Using the spin of an open shell in a 2-RDM bound: 7 electrons in 7 orbitals of the radical C[C]=CC

The radical C₄H₇ (SMILES C[C]=CC, with its heavy atoms numbered from the left). Bond lengths in Å: C1–C2 1.46; C2–C3 1.30; C3–C4 1.50. We keep 7 electrons in 7 localized ROHF/6-31G* orbitals of the doublet, and freeze the other 24. Filled in the mean field: 1 = σ(C1–C2), 2 = σ(C3–C4), 3 = π(C2–C3). Half filled: 4 = sp(C2). Empty: 5 = π*(C2–C3), 6 = σ*(C3–C4), 7 = σ*(C1–C2).

H = Σ h_pq E_pq + ½ Σ (pq|rs)(E_pq E_rs − δ_qr E_ps), where E_pq = a_p†a_q + b_p†b_q, and a and b annihilate up and down electrons. Our bounds are for this finite model, defined by these rounded integrals, with h_pq = h_qp, (pq|rs) = (qp|rs) = (rs|pq) and all others zero. Repulsion integrals under 12 were replaced by their mean field. All energies are in millihartree.
h11 = −3105, h22 = −2873, h33 = −2682, h44 = −2609, h55 = −2459, h66 = −1896, h77 = −2033, h12 = 26, h14 = −18, h17 = 313, h24 = −37, h26 = −255, h27 = −3, h35 = −113, h46 = 21, h47 = −66, h67 = −78
(11|11) = 722, (11|22) = 216, (11|33) = 366, (11|44) = 466, (11|55) = 408, (11|66) = 220, (11|77) = 655, (22|22) = 700, (22|33) = 377, (22|44) = 279, (22|55) = 394, (22|66) = 637, (22|77) = 223, (33|33) = 466, (33|44) = 399, (33|55) = 472, (33|66) = 375, (33|77) = 365, (44|44) = 560, (44|55) = 429, (44|66) = 279, (44|77) = 455, (55|55) = 508, (55|66) = 395, (55|77) = 405, (66|66) = 631, (66|77) = 225, (77|77) = 651
(13|13) = 19, (14|14) = 43, (15|15) = 28, (17|17) = 145, (23|23) = 18, (25|25) = 20, (26|26) = 149, (34|34) = 16, (35|35) = 134, (36|36) = 13, (37|37) = 12, (45|45) = 22, (47|47) = 30, (56|56) = 20, (57|57) = 23
(11|14) = −24, (11|16) = 24, (11|17) = −24, (11|24) = 27, (11|26) = 31, (11|27) = 16, (11|35) = 119, (11|46) = −29, (11|47) = −25, (22|16) = −12, (22|17) = −34, (22|24) = −47, (22|26) = 16, (22|27) = −28, (22|35) = −105, (22|46) = 25, (22|47) = 24, (33|17) = −74, (33|26) = 78, (33|47) = 23, (44|14) = 42, (44|17) = −94, (44|24) = 29, (44|26) = 35, (44|35) = 98, (44|46) = −35, (55|17) = −88, (55|26) = 87, (55|46) = −14, (55|47) = 18, (55|67) = −13, (66|17) = −35, (66|24) = −39, (66|27) = −24, (66|35) = −103, (66|46) = 26, (66|47) = 24, (77|14) = −29, (77|16) = 21, (77|24) = 26, (77|26) = 33, (77|27) = 16, (77|35) = 112, (77|46) = −27, (77|47) = −16
(13|15) = 22, (13|37) = −13, (13|57) = −19, (14|17) = −23, (14|47) = −16, (15|37) = −16, (15|45) = 12, (15|57) = −23, (17|35) = −37, (17|47) = −27, (23|25) = −18, (23|36) = 13, (23|56) = −17, (24|26) = 14, (24|35) = 18, (25|36) = −15, (25|56) = 19, (26|35) = −39, (26|46) = −17, (34|45) = 17, (35|46) = −16, (36|56) = −15, (37|57) = 15

How cheaply can we narrow the window on the energy E of the lowest doublet, and how much comes from its spin alone? The variational 2-RDM (two-electron reduced density matrix) lower bound, or bootstrap, is a semidefinite program. Its unknowns are the one- and two-body moments (expectation values), and it minimizes ⟨H⟩ under conditions that the true state meets. The moments that it finds, the minimizer, need not be those of any state. They can be taken real, and averaged over spin rotations and the changes of orbitals' signs that leave H unchanged. For an open shell, averaging over rotations makes the program smaller but the bound weaker. We start with the sum rules ⟨N⟩ = 7, ⟨E_pq N⟩ = 7⟨E_pq⟩ and ⟨S²⟩ = ¾, and with ⟨O†O⟩ ≥ 0 for every O that removes two electrons (the P condition), adds two (Q) or moves one (G). Our plan from the start is to take the state with Sz = S in place of the average over rotations. In the first step we compare that with some cheap conditions, and then we set a target for the gap. At each later step we try further conditions, going on to larger ones, up to a limit, if none gains much. We shortlist them by their results, and from that list keep the cheapest that meets the target, or else the cheapest that gains at least half as much as the best.

For orbital 1, say, α1 = a1†a1, β1 = b1†b1, α1′ = 1 − α1, n1 = E11, m1 = 2 − n1, q1 = n1 − 1, S1 is its spin, and z1, s1 and d1 project on zero, single and double occupation. A configuration lists the number of electrons in each orbital. The upper bound comes from a trial state, here the lowest doublet eigenvector, at −12104.670. Its main configurations, with their weights rounded down, are 2221000 94.8%, 2201200 2.7%, 2211100 0.69%, 2021020 0.57%, 0221002 0.45%, 2111110 0.17%. Numbers are computed in floating point unless they are called proved. Proved bounds are rounded outwards. Unproved energies and gains can be off by 1 in their last digit, as we round them so that they add up. Working uses the printed numbers, an expectation value given without working uses the unrounded moments, and a 0 may be a small number rounded.

Step 1. P, Q and G give −12115.009, which leaves a gap of 10.339. We show a few of the moments, rounded, in units of 10⁻⁴. We mostly pick ones that differ a lot from the trial state's, or that a test below depends on.
moment | meaning | trial state | minimizer
z2 | σ(C3–C4) empty | 63 | 88
m3n5 | holes in π(C2–C3) times electrons in π*(C2–C3) | 1218 | 1445
S2·S5 | spin correlation of σ(C3–C4) and π*(C2–C3) | 3 | 13
S3·S4 | spin correlation of π(C2–C3) and sp(C2) | −35 | 28
S4·S5 | spin correlation of sp(C2) and π*(C2–C3) | −35 | 5
E53 | an electron from π(C2–C3) to π*(C2–C3) | −3 | −14
E43E54 | electrons from π(C2–C3) to sp(C2) and from sp(C2) to π*(C2–C3) | −1184 | −1595
Against the trial state, the minimizer changes the terms of H that move no electrons by +12.07. Among the others, it saves most on moving an electron from π(C2–C3) to π*(C2–C3) (−2.42), then a pair from σ(C1–C2) to σ*(C1–C2) (−2.38), then a pair from σ(C3–C4) to σ*(C3–C4) (−2.33).

To find the numbered tests, we scan thousands of simple inequalities and equations at the minimizer, and pick a few that it breaks, favouring short ones with a large estimated gain.

Erdahl's T1 condition is ⟨O†O + OO†⟩ ≥ 0 for any sum O of products of three annihilators. The three-body terms cancel.
(1) This tests the amplitude for moving an electron from π(C2–C3) to π*(C2–C3) with the T1 operators u = a3b4a5, v = a3b3a4 and w = a4a5b5, writing (u,v) for ⟨u†v + vu†⟩.
(u,u) = ⟨α3β4α5 + α3′β4′α5′⟩ = ⟨¼ m3 + ¼ n5 − ¼ m3q4 − ¼ m3n5 + ¼ q4n5 − ⅓ S3·S4 + ⅓ S3·S5 − ⅓ S4·S5⟩ = ¼(765) + ¼(757) − ¼(23) − ¼(1445) + ¼(10) − ⅓(28) + ⅓(−30) − ⅓(5) = −5, which is already impossible
(v,v) = ⟨α3β3α4 + α3′β3′α4′⟩ = ⟨½ − ½ m3 + ½ q4 + z3 − ½ m3q4⟩ = 5000 − ½(765) + ½(10) + 348 − ½(23) = 4959
(w,w) = ⟨α4α5β5 + α4′α5′β5′⟩ = ⟨½ − ½ q4 − ½ n5 + d5 + ½ q4n5⟩ = 5000 − ½(10) − ½(757) + 344 + ½(10) = 4965.5
(u,v) = ⟨a5†b4†b3a4⟩ = ⟨⅙ E53 + ⅙ E53q4 + ⅓ E43E54⟩ = ⅙(−14) + ⅙(−27) + ⅓(−1595) = −538.5
(u,w) = ⟨−a4†b5†b4a3⟩ = ⟨−⅙ E53 − ⅙ E53q4 − ⅓ E43E54⟩ = −⅙(−14) − ⅙(−27) − ⅓(−1595) = 538.5
(v,w) = ⟨a5†b5†b3a3⟩ = ⟨½ E53²⟩ = ½(−3382) = −1691
For O = 12u + v − w, (O,O) = 144(−5) + 4959 + 4965.5 + 24(−538.5) − 24(538.5) − 2(−1691) = −13261.5, which is impossible. The trial state gives 2000.

(2) The spin of π*(C2–C3) can couple to σ(C3–C4) only while that holds one electron, and S2·S5 is −¾ in a singlet and ¼ in a triplet. So S2·S5 ≤ ¼ s2.
⟨¼ s2 − S2·S5⟩ = ¼(13) − 13 = −9.75, which is impossible. The trial state gives 3.4.

T2 is like T1, but for products of a creator followed by two annihilators. Braces limit O to some orbitals. Three sets in braces give the orbitals for each of O's three factors. We can ask that a few orbitals have a positive reduced density matrix, with only the electron numbers and spins that the other orbitals can complete. Its higher moments are new unknowns, shared with any other condition on those orbitals. Three-positivity is ⟨O†O⟩ ≥ 0 for every O with terms of degree one and three, with the three-body moments as new unknowns.
A condition's cost is its number of Lagrange multipliers: one for an equation or inequality, and r(r + 1)/2 for each spin block with r rows, which makes 3724 for P, Q and G. Its least eigenvalue is that of its matrix at the current minimizer, in the moments' units, with a row for each distinct product of operators. Its gain is the rise in the bound when we add it and solve again. A density matrix has a row for each allowed state. Higher moments are chosen to make the least eigenvalue as large as possible, even where kept conditions share them.
Instead of averaging over rotations, we can take the member |ψ⟩ of the multiplet with Sz = S. Its up and down moments are then separate unknowns, the sum rules say that N↑ − 4, N↓ − 3 and S₊ = Σ a_p†b_p annihilate it, and each block has one change in Sz instead of one spin.
To search for good orbitals for a type of condition, we estimate the gains of many choices, solve with up to three of the most promising, and list the best. Other candidates may just take the orbitals of a numbered test. In all we solve with 15 conditions, and list 8.
condition | cost | least eigenvalue | gain
(1) with any coefficients | 6 | −91 | 1.492
T1 on {3,4,5} | 37 | −145 | 1.787
(2) for every choice of orbitals | 42 | – | 0.154
T1 on {1,3,4,5} | 220 | −146 | 2.208
T2 on {3,5}†{4,6}{2,3,5} | 378 | −181 | 2.462
density matrix of {1,3,4,5} | 943 | −3.7 | 3.008
three-positivity on {3,4,5} | 1094 | −123 | 1.821
P, Q and G for Sz = S | 10675 | – | 5.037
Taking Sz = S gains most in this table, but we put a low cap on the others' cost. Adding all of T1 instead would gain 8.594 at a cost of 6958. As planned, we take Sz = S from now on, and the gap falls to 5.302. We set a target of 0.4.

Step 2. The unit is now 10⁻⁵.
moment | meaning | trial state | minimizer
z2 | σ(C3–C4) empty | 628 | 771
m1m2 | holes in σ(C1–C2) times holes in σ(C3–C4) | 20 | 1084
m2n6 | holes in σ(C3–C4) times electrons in σ*(C3–C4) | 2663 | 3193
α3 − β3 | spin density of π(C2–C3) | 479 | 698
α4 − β4 | spin density of sp(C2) | 98791 | 98373

The negative eigenvalues of the whole T1 matrix, over spin orbitals, add up to −12057 in those units, with most weight on products of the orbitals 236 (9%), 256 (8%), 157 (6%) and 147 (5%). Those of T2 add up to −60036, led by 5†35 (3%), 3†17 (2%), 5†26 (2%) and 4†26 (2%).

(3) In a doublet, the spins of σ(C1–C2) and σ*(C1–C2) are correlated equally along every axis, since 3 S1z S7z − S1·S7 has spin 2, which can't couple ½ to ½.
⟨3 S1z S7z − S1·S7⟩ = ⟨−½ α1′α7 + ½ β1′α7 + ½ α1′β7 + a1†b7†b1a7 − ½ β1′β7⟩ = −½(719) + ½(776) + ½(634) + (−6) − ½(720) = −20.5, which is impossible.

(4) This tests the amplitude for moving two electrons from σ(C3–C4) and π*(C2–C3) to π(C2–C3) and σ*(C3–C4) with the T2 operators u = a2†b2b6, v = a6†b4b6 and w = a3†b2b5.
(u,u) = ⟨α2′β2β6 + α2β2′β6′⟩ = ⟨β2′ − α2′β2′ + α2′β6 − β2′β6⟩ = 887 − 771 + 759 − 805 = 70
(v,v) = ⟨β4α6′β6 + β4′α6β6′⟩ = ⟨α6 − β4α6 + β4β6 − α6β6⟩ = 885 − 324 + 206 − 755 = 12
(w,w) = ⟨β2α3′β5 + β2′α3β5′⟩ = ⟨β2′ − β2′α3′ − β2′β5 + α3′β5⟩ = 887 − 274 − 283 + 2958 = 3288
(u,v) = ⟨−a6†b2†b4a2⟩ = 92
(u,w) = ⟨−a3†b6†b5a2⟩ = −625
(v,w) = 0
For O = 6u − 4v + w, (O,O) = 36(70) + 16(12) + 3288 − 48(92) + 12(−625) − 8(0) = −5916, which is impossible. The trial state gives 1845. Mixing in 5916/7761 ≈ 76% of the trial state would repair it, so alone it can close at most that much of the gap.

(5) X = α4 + α6 − α2′ takes integer values, so X(X − 1) ≥ 0.
⟨½X(X − 1)⟩ = ⟨α2′ − α2′α4 − α2′α6 + α4α6⟩ = 825 − 649 − 821 + 582 = −63, which is impossible. The trial state gives 29.7.

Spin-resolved P, Q and G count only the part of O|ψ⟩ whose spin equals its Sz = M ≥ 0. With O′ = [S₊, O] and O″ = [S₊, O′], its squared norm is ⟨O†O⟩ − ⟨O′†O′⟩/(2M + 2) + ⟨O″†O″⟩/(2(2M + 2)(2M + 3)). The quadrupole sum rules say that all two-body operators of spin 2 have zero expectation in a doublet.
We solve with 16 conditions, and list 11.
condition | cost | least eigenvalue | gain
(4) alone | 1 | – | 0.086
(5) for every choice of orbitals | 35 | – | 0.031
quadrupole sum rules | 231 | – | 0.212
density matrix of {2,4,6} | 232 | – | 0.714
T1 on {5,6}{2,3,5}{2,3,6} | 526 | −221 | 0.942
T1 on {2,3,5,6} | 620 | −229 | 1.012
T2 on {2,4,6} | 1422 | −186 | 0.482
spin-resolved Q | 1456 | −88 | 0.089
spin-resolved P | 1456 | −87 | 0.103
T2 on {2,6}†{3,5}{2,4,6} | 1488 | −315 | 1.130
spin-resolved G | 6076 | −282 | 0.592
We keep the density matrix of {2,4,6}, and the gap falls to 4.588.

Step 3. The unit is now 10⁻⁴.
moment | meaning | trial state | minimizer
m1m2 | holes in σ(C1–C2) times holes in σ(C3–C4) | 2 | 118
α3 − β3 | spin density of π(C2–C3) | 48 | 60
α4 − β4 | spin density of sp(C2) | 9879 | 9850
E71² | a pair from σ(C1–C2) to σ*(C1–C2) | −1378 | −1490
E41E74 | electrons from σ(C1–C2) to sp(C2) and from sp(C2) to σ*(C1–C2) | 329 | 436

The negative eigenvalues of T1 add up to −1034, led by 157 (8%), 236 (7%), 256 (6%) and 147 (6%). Those of T2 add up to −5184, led by 5†35 (3%), 3†17 (3%), 1†17 (2%) and 1†15 (2%).

(6) This tests the amplitude for moving an electron from σ(C1–C2) to σ*(C1–C2) with the T2 operators u = a1†b1b7, v = a4†b1b7 and w = a4†b1b4.
(u,u) = ⟨α1′β1β7 + α1β1′β7′⟩ = ⟨β1′ − α1′β1′ + α1′β7 − β1′β7⟩ = 81 − 68 + 64 − 72 = 5
(v,v) = ⟨β1α4′β7 + β1′α4β7′⟩ = ⟨β7 + β1′α4 − β1′β7 − α4β7⟩ = 74 + 51 − 72 − 53 = 0
(w,w) = ⟨β1α4′β4 + β1′α4β4′⟩ = ⟨β4 + β1′α4 − β1′β4 − α4β4⟩ = 76 + 51 − 21 − 12 = 94
(u,v) = ⟨a4†a1β1′ − a4†a1β7⟩ = 6 − 15 = −9
(u,w) = ⟨−a4†b7†b4a1⟩ = −39
(v,w) = ⟨b7†b4 − b7†b4β1′ − b7†b4α4⟩ = −3 − (−6) − (−5) = 8
For O = 4u + 2v + w, (O,O) = 16(5) + 4(0) + 94 + 16(−9) + 8(−39) + 4(8) = −250, which is impossible. The trial state gives 89.

T2′ extends T2 by letting each of its two squares add its own single annihilators, on any of the same orbitals, to O.
We solve with 24 conditions, and list 12. From a long list like this one we also drop some at random, but never the best of all.
condition | cost | least eigenvalue | gain
T2 on {1,4}†{1}{4,7} | 176 | −13 | 0.135
quadrupole sum rules | 231 | – | 0.280
density matrix of {1,4,7} | 232 | – | 0.390
T1 on {3,5}{1,3,7}{1,5,7} | 526 | −24 | 0.821
T2 on {1,4,7} | 1422 | −17 | 0.315
spin-resolved P | 1456 | −7.3 | 0.058
spin-resolved Q | 1456 | −7.7 | 0.061
T2 on {2,6}†{3,5}{2,4,6} | 1488 | −24 | 0.674
T1 on {1,3,4,5,7} | 2660 | −28 | 1.757
T2′ on {1,3,5}†{1,7}{1,3,5,7} | 3780 | −26 | 0.933
T1 on {3,5}{1,2,3,4,6}{2,3,4,5,6} | 4432 | −26 | 1.544
spin-resolved G | 6076 | −17 | 0.413
We keep T1 on {1,3,4,5,7}, and the gap falls to 2.831.

Step 4.
moment | meaning | trial state | minimizer
m1m2 | holes in σ(C1–C2) times holes in σ(C3–C4) | 2 | 92
m1n6 | holes in σ(C1–C2) times electrons in σ*(C3–C4) | 2 | 88
α4 − β4 | spin density of sp(C2) | 9879 | 9854
α5 − β5 | spin density of π*(C2–C3) | 48 | 56
E52E63 | electrons from σ(C3–C4) to π*(C2–C3) and from π(C2–C3) to σ*(C3–C4) | 222 | 444
Against the trial state, the minimizer changes the terms of H that move no electrons by +4.52. Among the others, it saves most on moving two electrons from σ(C3–C4) and π(C2–C3) to π*(C2–C3) and σ*(C3–C4) (−1.27), then a pair from σ(C3–C4) to σ*(C3–C4) (−1.11), then two electrons from σ(C1–C2) and π(C2–C3) to π*(C2–C3) and σ*(C1–C2) (−0.70).

The negative eigenvalues of T1 add up to −676, led by 256 (11%), 236 (10%), 235 (5%) and 267 (4%). Those of T2 add up to −3257, led by 5†35 (3%), 5†26 (3%), 3†26 (3%) and 2†25 (3%).

(7) In a doublet, the spins of σ(C3–C4) and sp(C2) are correlated equally along every axis, since 3 S2z S4z − S2·S4 has spin 2, which can't couple ½ to ½.
⟨3 S2z S4z − S2·S4⟩ = ⟨−½ α2′α4 + ½ β2′α4 + ½ α2′β4 + a2†b4†b2a4 − ½ β2′β4⟩ = −½(74) + ½(76) + ½(8) + 2 − ½(19) = −2.5, which is impossible.

We solve with 10 conditions, and list 7.
condition | cost | least eigenvalue | gain
quadrupole sum rules | 231 | – | 0.285
density matrix of {2,5,6} | 232 | – | 0.339
spin-resolved P | 1456 | −3.4 | 0.021
spin-resolved Q | 1456 | −5.3 | 0.022
T1 on {2,3,4,5,6} | 2660 | −25 | 1.207
T2 on {2,5,6}†{3,5,6}{2,3,5,6} | 4374 | −25 | 0.586
spin-resolved G | 6076 | −15 | 0.256
We keep T1 on {2,3,4,5,6}, and the gap falls to 1.624.

Step 5.
moment | meaning | trial state | minimizer
m2n7 | holes in σ(C3–C4) times electrons in σ*(C1–C2) | 2 | 70
α3 − β3 | spin density of π(C2–C3) | 48 | 53
α4 − β4 | spin density of sp(C2) | 9879 | 9862
S6·S7 | spin correlation of σ*(C3–C4) and σ*(C1–C2) | 0 | 7
E52E63 | electrons from σ(C3–C4) to π*(C2–C3) and from π(C2–C3) to σ*(C3–C4) | 222 | 321

The negative eigenvalues of T1 add up to −504, led by 256 (8%), 236 (7%), 137 (6%) and 267 (6%). Those of T2 add up to −2339, led by 5†35 (3%), 5†17 (2%), 3†26 (2%) and 3†35 (2%).

(8) This tests the amplitude for moving two electrons from π(C2–C3) and σ*(C3–C4) to sp(C2) and π*(C2–C3) with the T2 operators u = a6†b5b6, v = a7†b5b7, w = a6†b4b5 and x = a4†b3b6.
(u,u) = ⟨β5α6′β6 + β5′α6β6′⟩ = ⟨α6 − β5α6 + β5β6 − α6β6⟩ = 83 − 23 + 8 − 66 = 2
(v,v) = ⟨β5α7′β7 + β5′α7β7′⟩ = ⟨α7 − β5α7 + β5β7 − α7β7⟩ = 73 − 21 + 8 − 55 = 5
(w,w) = ⟨β4β5α6′ + β4′β5′α6⟩ = ⟨α6 + β4β5 − β4α6 − β5α6⟩ = 83 + 8 − 10 − 23 = 58
(x,x) = ⟨β3α4′β6 + β3′α4β6′⟩ = ⟨β6 + β3′α4 − β3′β6 − α4β6⟩ = 77 + 318 − 19 − 72 = 304
(u,v) = ⟨−a6†b7†b6a7⟩ = 5
(u,w) = ⟨−b6†b4β5 + b6†b4α6⟩ = −1 + 9 = 8
(u,x) = ⟨−a4†b5†b3a6⟩ = 25
(v,w) = ⟨a6†b7†b4a7⟩ = 0
(v,x) = 0
(w,x) = 0
For O = 12u − 7v − 2w − x, (O,O) = 144(2) + 49(5) + 4(58) + 304 − 168(5) − 48(8) − 24(25) + 28(0) + 14(0) + 4(0) = −755, which is impossible. The trial state gives 621.

(9) In a doublet, the spins of σ(C1–C2) and σ*(C3–C4) are correlated equally along every axis, since S1·S6 − 3 S1z S6z has spin 2, which can't couple ½ to ½.
⟨S1·S6 − 3 S1z S6z⟩ = ⟨½ α1′α6 − ½ β1′α6 − ½ α1′β6 − a1†b6†b1a6 + ½ β1′β6⟩ = ½(15) − ½(21) − ½(14) − 2 + ½(15) = −4.5, which is impossible.

We solve with 19 conditions, and list 12.
condition | cost | least eigenvalue | gain
(8) with any coefficients | 10 | −4.1 | 0.017
quadrupole sum rules | 231 | – | 0.089
density matrix of {2,6,7} | 232 | – | 0.166
density matrices of {1,2,7}, {1,6,7}, {2,6,7} and {4,6,7} | 928 | – | 0.274
spin-resolved Q | 1456 | −4.2 | 0.016
spin-resolved P | 1456 | −3.8 | 0.020
T1 on {1,2,4,6,7} | 2660 | −17 | 0.326
T2 on {4,6,7}†{3,5}{4,6,7} | 3312 | −4.9 | 0.030
T2 on {2,5,6}†{3,5,6}{2,3,5,6} | 4374 | −1.1 | 0.003
spin-resolved G | 6076 | −9.6 | 0.090
T1 on {1,2,3,4,6,7} | 8610 | −17 | 0.418
all of T1 | 23016 | −19 | 0.923
The last addition has cut the gain of T2 on {2,5,6}†{3,5,6}{2,3,5,6} from 0.586 to 0.003. We keep all of T1, and the gap falls to 0.701.

Step 6.
moment | meaning | trial state | minimizer
m1m2 | holes in σ(C1–C2) times holes in σ(C3–C4) | 2 | 75
m1n6 | holes in σ(C1–C2) times electrons in σ*(C3–C4) | 2 | 75
α3 − β3 | spin density of π(C2–C3) | 48 | 52
α4 − β4 | spin density of sp(C2) | 9879 | 9865
E71E53 | electrons from σ(C1–C2) to σ*(C1–C2) and from π(C2–C3) to π*(C2–C3) | 530 | 582

The whole T1 matrix has hardly any negative part. The negative eigenvalues of T2 add up to −321, led by 7†17 (7%), 6†26 (7%), 5†35 (6%) and 1†17 (5%).

We solve with 10 conditions, and list 8.
condition | cost | least eigenvalue | gain
quadrupole sum rules | 231 | – | 0.051
density matrix of {1,5,7} | 232 | – | 0.004
spin-resolved Q | 1456 | −0.62 | 0.004
spin-resolved P | 1456 | −0.79 | 0.005
T1 on {1,2,3,4,5} | 2660 | 0.34 | 0.000
spin-resolved G | 6076 | −4.2 | 0.026
T2 on {1,4,5,7} | 8432 | −1.8 | 0.017
T2′ on {1,3,4,5,7}†{1,3,5,7}{1,3,4,5,6,7} | 63776 | −8.6 | 0.168
We keep T2′ on {1,3,4,5,7}†{1,3,5,7}{1,3,4,5,6,7}, and the gap falls to 0.533.

We stop here, at our limit of six steps.

The bound falls short of the target. All three spin-resolved conditions and the quadrupole sum rules, in place of our additions, would leave 4.395. Leaving out each addition in turn would lose 0.013, 0.000, 0.000, 0.443 and 0.168. For comparison, P, Q and G for Sz = S would leave 0.715 with all of T1 at a cost of 23016, or 0.053 with all of T2′ at a cost of 276276.

For the conditions that we kept, the Lagrange multipliers write H as a constant plus terms with nonnegative expectation values (a sum-of-squares certificate, too long to print). Rounding them and the trial state, checking in exact arithmetic and rounding the result outwards proves −12105.204 ≤ E ≤ −12104.670.
Evaluating the certificate in the trial state shows where the remaining gap is, rounded so as to add up: 0.011 in P, 0.009 in Q, 0.244 in G, 0.016 in the density matrix of {2,4,6}, 0.199 in all of T1 and 0.054 in T2′ on {1,3,4,5,7}†{1,3,5,7}{1,3,4,5,6,7}. The other conditions have under 0.001 each.